From DQG towards DQG+T1+T2, one inequality at a time: cyclopropenone (C₃H₂O), (4e, 4o)

The model geometry is planar C2v, with these bond lengths in Å: C1–O 1.19; C1–C2, C1–C3 1.43; C2–C3 1.35; C2–H1, C3–H2 1.07. Angle: H1–C2–C1 153°. H is the Coulomb Hamiltonian of 4 electrons in the 4 natural orbitals of a ¹A₁ CASSCF/cc-pVDZ solution, with 12 inner orbitals (8 a₁, 4 b₂) kept full. This finite model is defined by its integrals in double precision, and its lower bounds say nothing about the continuum.

Orbitals (C2v labels; main atomic weights):
1 (b₁): π(C1–O); O 2p 47%, C1 2p 39%
2 (b₁): π(C2–C3); C2/C3 2p 74%, O 2p 25%
3 (a₂): π*(C2–C3); C2/C3 2p 100%
4 (b₁): π*(C1–O); C1 2p 56%, O 2p 26%

The determinant Φ with occupations |2200⟩ lies at −189.5464 hartree. E is H's lowest singlet eigenvalue, in millihartree (mEh) from there, and −E will be called the correlation energy. Starting from the DQG lower bound, how much does each short violated inequality of type T1 or T2 buy?

Energy bounds are rounded outwards (lower ones down, upper ones up). The gaps and percentages that follow come from the printed numbers, and are rounded up where marked ≤.

⟨H⟩ is linear in the one- and two-electron density matrices (the moments), so its minimum under conditions that every state obeys is a lower bound, here certified in interval arithmetic. The minimizing moments are called the optimum. With annihilators a, occupations n = a†a and their total N, ⟨B†B⟩ ≥ 0 for any linear combination B of monomials aa (D), a†a† (Q) or a†a (G). For aaa (T1) or a†aa (T2), the three-electron terms cancel in ⟨B†B + BB†⟩ ≥ 0. The moments are spin-invariant, and obey the sum rules ⟨X(N − 4)⟩ = ⟨XS_z⟩ = 0 for X = 1 or a†a.

Full CI (12 ¹A₁ functions) gives a state Ψ with the leading weights |2200⟩ 0.946, |2020⟩ 0.024, |0202⟩ 0.011, |1102⟩ 0.0073, |1120⟩ 0.0070, |2002⟩ 0.0037 and occupations 1.961, 1.930, 0.063, 0.046. Ψ proves E ≤ −48.7299 and is numerically exact, so a lower bound's gap to that is its own slack. DQG gives E ≥ −49.469, a gap of 1.5% of the correlation energy, and DQG+T1+T2 gives E ≥ −48.7301 (≤ 0.00042%, in 0.08 s). Each step below finds a few monomials that expose a violation in the last optimum, imposes the condition on all their combinations (a small block of its matrix), and minimizes again. Progress is given as a share of the way from DQG to DQG+T1+T2. Moments are uncertified, and those of the DQG optimum include the occupations 1.959, 1.928, 0.066, 0.047.

Step 1. The optimum violates T2 on orbitals 1 [π(C1–O)], 2 [π(C2–C3)] and 3 [π*(C2–C3)]. Take B₁ = a†₃↑a₂↑a₁↑, B₂ = a†₁↓a₃↓a₂↑ and B₃ = a†₁↓a₃↓a₁↑ (braces are anticommutators).
rounded mean of | Ψ | DQG
{B₁†, B₁} = n₁↑n₂↑(1−n₃↑) + (1−n₁↑)(1−n₂↑)n₃↑ = n₃↑ + n₁↑n₂↑ − n₁↑n₃↑ − n₂↑n₃↑ | 0.9470 | 0.9556
{B₂†, B₂} = (1−n₁↓)n₂↑n₃↓ + n₁↓(1−n₂↑)(1−n₃↓) | 0.0041 | 0.0046
{B₃†, B₃} = n₁↑(1−n₁↓)n₃↓ + (1−n₁↑)n₁↓(1−n₃↓) | 0.0072 | 0.0045
{B₁†, B₂} = −[n₂↑ + (1−n₂↑)]a†₁↑a†₁↓a₃↓a₃↑ = −a†₁↑a†₁↓a₃↓a₃↑ | 0.0182 | 0.0180
{B₁†, B₃} = −[n₁↑ + (1−n₁↑)]a†₁↓a†₂↑a₃↓a₃↑ = −a†₁↓a†₂↑a₃↓a₃↑ | 0.0591 | 0.0602
{B₂†, B₃} = [(1−n₁↓)n₃↓ − n₁↓(1−n₃↓)]a†₂↑a₁↑ = −(n₁↓ − n₃↓)a†₂↑a₁↑ | 0.0046 | 0.0045
For B = B₁ + 8B₂ − 13B₃, the last column gives ⟨B†B + BB†⟩ = 0.9556 + 64×0.0046 + 169×0.0045 + 16×0.0180 − 26×0.0602 − 208×0.0045 = −0.2027, against 0.2240 in Ψ. Then E ≥ −49.393, up by 0.076, and 10% of the way.

Step 2. The optimum violates T1 on orbitals 1 [π(C1–O)], 2 [π(C2–C3)], 3 [π*(C2–C3)] and 4 [π*(C1–O)]. Take B₁ = a₃↑a₂↓a₁↑ and B₂ = a₄↑a₃↑a₂↓.
rounded mean of | Ψ | after step 1
{B₁†, B₁} = n₁↑n₂↓n₃↑ + (1−n₁↑)(1−n₂↓)(1−n₃↑) = 1 − n₁↑ − n₂↓ − n₃↑ + n₁↑n₂↓ + n₁↑n₃↑ + n₂↓n₃↑ | 0.0071 | 0.0052
{B₂†, B₂} = n₂↓n₃↑n₄↑ + (1−n₂↓)(1−n₃↑)(1−n₄↑) | 0.0001 | −0.0001
{B₁†, B₂} = [n₂↓n₃↑ − (1−n₂↓)(1−n₃↑)]a†₁↑a₄↑ = −(1 − n₂↓ − n₃↑)a†₁↑a₄↑ | 0.0006 | 0.0016
The last column's −0.0001 for B₂ is already impossible, and the cross term makes it worse. For B = B₁ − 3B₂, ⟨B†B + BB†⟩ = 0.0052 − 9×0.0001 − 6×0.0016 = −0.0053, against 0.0044 in Ψ. Then E ≥ −49.313, up by 0.080, and 21% of the way.

Step 3. The optimum violates T2 on orbitals 1 [π(C1–O)], 2 [π(C2–C3)], 3 [π*(C2–C3)] and 4 [π*(C1–O)]. Take B₁ = a†₄↓a₃↓a₁↑, B₂ = a†₄↓a₃↓a₂↑ and B₃ = a†₄↓a₄↑a₃↓.
rounded mean of | Ψ | after step 2
{B₁†, B₁} = n₁↑n₃↓(1−n₄↓) + (1−n₁↑)(1−n₃↓)n₄↓ = n₄↓ + n₁↑n₃↓ − n₁↑n₄↓ − n₃↓n₄↓ | 0.0417 | 0.0367
{B₂†, B₂} = n₂↑n₃↓(1−n₄↓) + (1−n₂↑)(1−n₃↓)n₄↓ | 0.0112 | 0.0100
{B₃†, B₃} = n₃↓n₄↑(1−n₄↓) + (1−n₃↓)(1−n₄↑)n₄↓ | 0.0001 | 0.0000
{B₁†, B₂} = [n₃↓(1−n₄↓) − (1−n₃↓)n₄↓]a†₁↑a₂↑ = (n₃↓ − n₄↓)a†₁↑a₂↑ | 0.0201 | 0.0172
{B₁†, B₃} = −[n₃↓(1−n₄↓) − (1−n₃↓)n₄↓]a†₁↑a₄↑ = −(n₃↓ − n₄↓)a†₁↑a₄↑ | 0.0002 | −0.0017
{B₂†, B₃} = −[n₃↓(1−n₄↓) − (1−n₃↓)n₄↓]a†₂↑a₄↑ = −(n₃↓ − n₄↓)a†₂↑a₄↑ | 0.0001 | 0.0011
For B = B₁ − 2B₂ + 3B₃, the last column gives ⟨B†B + BB†⟩ = 0.0367 + 4×0.0100 + 9×0.0000 − 4×0.0172 − 6×0.0017 − 12×0.0011 = −0.0155, against 0.0070 in Ψ. Then E ≥ −49.165, up by 0.148, and 41% of the way.

Step 4. The optimum violates T1 on orbitals 1 [π(C1–O)], 2 [π(C2–C3)], 3 [π*(C2–C3)] and 4 [π*(C1–O)]. Take B₁ = a₄↑a₃↓a₃↑, B₂ = a₄↑a₂↑a₁↓ and B₃ = a₄↑a₁↓a₁↑.
rounded mean of | Ψ | after step 3
{B₁†, B₁} = n₃↑n₃↓n₄↑ + (1−n₃↑)(1−n₃↓)(1−n₄↑) = 1 − n₃↑ − n₃↓ − n₄↑ + n₃↑n₃↓ + n₃↑n₄↑ + n₃↓n₄↑ | 0.94695 | 0.94767
{B₂†, B₂} = n₁↓n₂↑n₄↑ + (1−n₁↓)(1−n₂↑)(1−n₄↑) | 0.00717 | 0.00636
{B₃†, B₃} = n₁↑n₁↓n₄↑ + (1−n₁↑)(1−n₁↓)(1−n₄↑) | 0.00413 | 0.00463
{B₁†, B₂} = [n₄↑ + (1−n₄↑)]a†₃↑a†₃↓a₂↑a₁↓ = a†₃↑a†₃↓a₂↑a₁↓ | −0.05911 | −0.05836
{B₁†, B₃} = [n₄↑ + (1−n₄↑)]a†₃↑a†₃↓a₁↓a₁↑ = a†₃↑a†₃↓a₁↓a₁↑ | −0.01822 | −0.01850
{B₂†, B₃} = −[n₁↓n₄↑ − (1−n₁↓)(1−n₄↑)]a†₂↑a₁↑ = (1 − n₁↓ − n₄↑)a†₂↑a₁↑ | 0.00465 | 0.00514
For B = B₁ + 16B₂ − 13B₃, the last column gives ⟨B†B + BB†⟩ = 0.94767 + 256×0.00636 + 169×0.00463 − 32×0.05836 + 26×0.01850 − 416×0.00514 = −0.16646, against 0.12824 in Ψ. Then E ≥ −49.112, up by 0.053, and 48% of the way.

Step 5. The optimum violates T1 on orbitals 1 [π(C1–O)], 2 [π(C2–C3)], 3 [π*(C2–C3)] and 4 [π*(C1–O)]. Take B₁ = a₃↑a₂↑a₁↓, B₂ = a₃↑a₂↓a₂↑ and B₃ = a₄↓a₃↑a₂↑.
rounded mean of | Ψ | after step 4
{B₁†, B₁} = n₁↓n₂↑n₃↑ + (1−n₁↓)(1−n₂↑)(1−n₃↑) = 1 − n₁↓ − n₂↑ − n₃↑ + n₁↓n₂↑ + n₁↓n₃↑ + n₂↑n₃↑ | 0.00714 | 0.00652
{B₂†, B₂} = n₂↑n₂↓n₃↑ + (1−n₂↑)(1−n₂↓)(1−n₃↑) | 0.00403 | 0.00461
{B₃†, B₃} = n₂↑n₃↑n₄↓ + (1−n₂↑)(1−n₃↑)(1−n₄↓) | 0.00010 | 0.00001
{B₁†, B₂} = −[n₂↑n₃↑ − (1−n₂↑)(1−n₃↑)]a†₁↓a₂↓ = (1 − n₂↑ − n₃↑)a†₁↓a₂↓ | −0.00470 | −0.00493
{B₁†, B₃} = [n₂↑n₃↑ − (1−n₂↑)(1−n₃↑)]a†₁↓a₄↓ = −(1 − n₂↑ − n₃↑)a†₁↓a₄↓ | 0.00062 | 0.00090
{B₂†, B₃} = −[n₂↑n₃↑ − (1−n₂↑)(1−n₃↑)]a†₂↓a₄↓ = (1 − n₂↑ − n₃↑)a†₂↓a₄↓ | −0.00020 | 0.00015
For B = B₁ + B₂ − 2B₃, the last column gives ⟨B†B + BB†⟩ = 0.00652 + 0.00461 + 4×0.00001 − 2×0.00493 − 4×0.00090 − 4×0.00015 = −0.00289, against 0.00049 in Ψ. Then E ≥ −48.936, up by 0.176, and 72% of the way.

Step 6. The optimum violates T1 on orbitals 1 [π(C1–O)], 2 [π(C2–C3)] and 3 [π*(C2–C3)]. Take B₁ = a₃↑a₁↓a₁↑, B₂ = a₃↑a₂↓a₁↑ and B₃ = a₃↑a₂↓a₂↑.
rounded mean of | Ψ | after step 5
{B₁†, B₁} = n₁↑n₁↓n₃↑ + (1−n₁↑)(1−n₁↓)(1−n₃↑) = 1 − n₁↑ − n₁↓ − n₃↑ + n₁↑n₁↓ + n₁↑n₃↑ + n₁↓n₃↑ | 0.03460 | 0.03430
{B₂†, B₂} = n₁↑n₂↓n₃↑ + (1−n₁↑)(1−n₂↓)(1−n₃↑) | 0.00714 | 0.00693
{B₃†, B₃} = n₂↑n₂↓n₃↑ + (1−n₂↑)(1−n₂↓)(1−n₃↑) | 0.00403 | 0.00422
{B₁†, B₂} = [n₁↑n₃↑ − (1−n₁↑)(1−n₃↑)]a†₁↓a₂↓ = −(1 − n₁↑ − n₃↑)a†₁↓a₂↓ | 0.01543 | 0.01535
{B₁†, B₃} = [n₃↑ + (1−n₃↑)]a†₁↑a†₁↓a₂↓a₂↑ = a†₁↑a†₁↓a₂↓a₂↑ | 0.00906 | 0.00889
{B₂†, B₃} = [n₂↓n₃↑ − (1−n₂↓)(1−n₃↑)]a†₁↑a₂↑ = −(1 − n₂↓ − n₃↑)a†₁↑a₂↑ | 0.00470 | 0.00475
For B = B₁ − 3B₂ + B₃, the last column gives ⟨B†B + BB†⟩ = 0.03430 + 9×0.00693 + 0.00422 − 6×0.01535 + 2×0.00889 − 6×0.00475 = −0.00193, against 0.00023 in Ψ. Then E ≥ −48.916, up by 0.020, and 75% of the way.

Step 7. The optimum violates T1 on orbitals 1 [π(C1–O)], 2 [π(C2–C3)], 3 [π*(C2–C3)] and 4 [π*(C1–O)]. Take B₁ = a₃↑a₂↑a₁↓, B₂ = a₃↑a₂↓a₂↑ and B₃ = a₄↑a₃↑a₂↓.
rounded mean of | Ψ | after step 6
{B₁†, B₁} = n₁↓n₂↑n₃↑ + (1−n₁↓)(1−n₂↑)(1−n₃↑) = 1 − n₁↓ − n₂↑ − n₃↑ + n₁↓n₂↑ + n₁↓n₃↑ + n₂↑n₃↑ | 0.00714 | 0.00705
{B₂†, B₂} = n₂↑n₂↓n₃↑ + (1−n₂↑)(1−n₂↓)(1−n₃↑) | 0.00403 | 0.00408
{B₃†, B₃} = n₂↓n₃↑n₄↑ + (1−n₂↓)(1−n₃↑)(1−n₄↑) | 0.00010 | 0.00013
{B₁†, B₂} = −[n₂↑n₃↑ − (1−n₂↑)(1−n₃↑)]a†₁↓a₂↓ = (1 − n₂↑ − n₃↑)a†₁↓a₂↓ | −0.00470 | −0.00467
{B₁†, B₃} = −[n₃↑ + (1−n₃↑)]a†₁↓a†₂↑a₄↑a₂↓ = −a†₁↓a†₂↑a₄↑a₂↓ | −0.00062 | −0.00096
{B₂†, B₃} = [n₂↓n₃↑ − (1−n₂↓)(1−n₃↑)]a†₂↑a₄↑ = −(1 − n₂↓ − n₃↑)a†₂↑a₄↑ | 0.00020 | 0.00017
For B = B₁ + B₂ + 2B₃, the last column gives ⟨B†B + BB†⟩ = 0.00705 + 0.00408 + 4×0.00013 − 2×0.00467 − 4×0.00096 + 4×0.00017 = −0.00085, against 0.00049 in Ψ. Then E ≥ −48.893, up by 0.023, and 78% of the way.

Step 8. The optimum violates T1 on orbitals 1 [π(C1–O)], 2 [π(C2–C3)], 3 [π*(C2–C3)] and 4 [π*(C1–O)]. Take B₁ = a₄↓a₃↑a₁↑ and B₂ = a₃↓a₂↑a₁↑.
rounded mean of | Ψ | after step 7
{B₁†, B₁} = n₁↑n₃↑n₄↓ + (1−n₁↑)(1−n₃↑)(1−n₄↓) = 1 − n₁↑ − n₃↑ − n₄↓ + n₁↑n₃↑ + n₁↑n₄↓ + n₃↑n₄↓ | 0.00003 | 0.00006
{B₂†, B₂} = n₁↑n₂↑n₃↓ + (1−n₁↑)(1−n₂↑)(1−n₃↓) | 0.00000 | 0.00005
{B₁†, B₂} = [n₁↑ + (1−n₁↑)]a†₃↑a†₄↓a₃↓a₂↑ = a†₃↑a†₄↓a₃↓a₂↑ | 0.00000 | −0.00011
In the last column the cross term's size exceeds the Cauchy–Schwarz limit √(0.00006×0.00005) = 0.00005. For B = B₁ + B₂, ⟨B†B + BB†⟩ = 0.00006 + 0.00005 − 2×0.00011 = −0.00011, against 0.00003 in Ψ. Then E ≥ −48.886, up by 0.007, and 79% of the way.

Some later steps, taken in the same way:
step | type | the block's lowest eigenvalue | E ≥ | of the way | gap over −E
10 | T1 | −0.000059 | −48.868 | 81% | 0.28%
15 | T1 | −0.00010 | −48.805 | 90% | 0.15%
20 | T1 | −0.000039 | −48.784 | 93% | 0.11%
27 | T1 | −0.000002 | −48.772 | 94% | 0.086%

At step 10, withdrawing the block of step 1, 2, 3, 4, 5, 6, 7 or 8 would cost under 0.001, under 0.001, under 0.001, 0.067, 0.113, 0.024, 0.028 or under 0.001 mEh. After step 27 the search finds nothing more to add. After step 27, the whole matrices still have an eigenvalue of −0.00008 in T1 and −0.00016 in T2.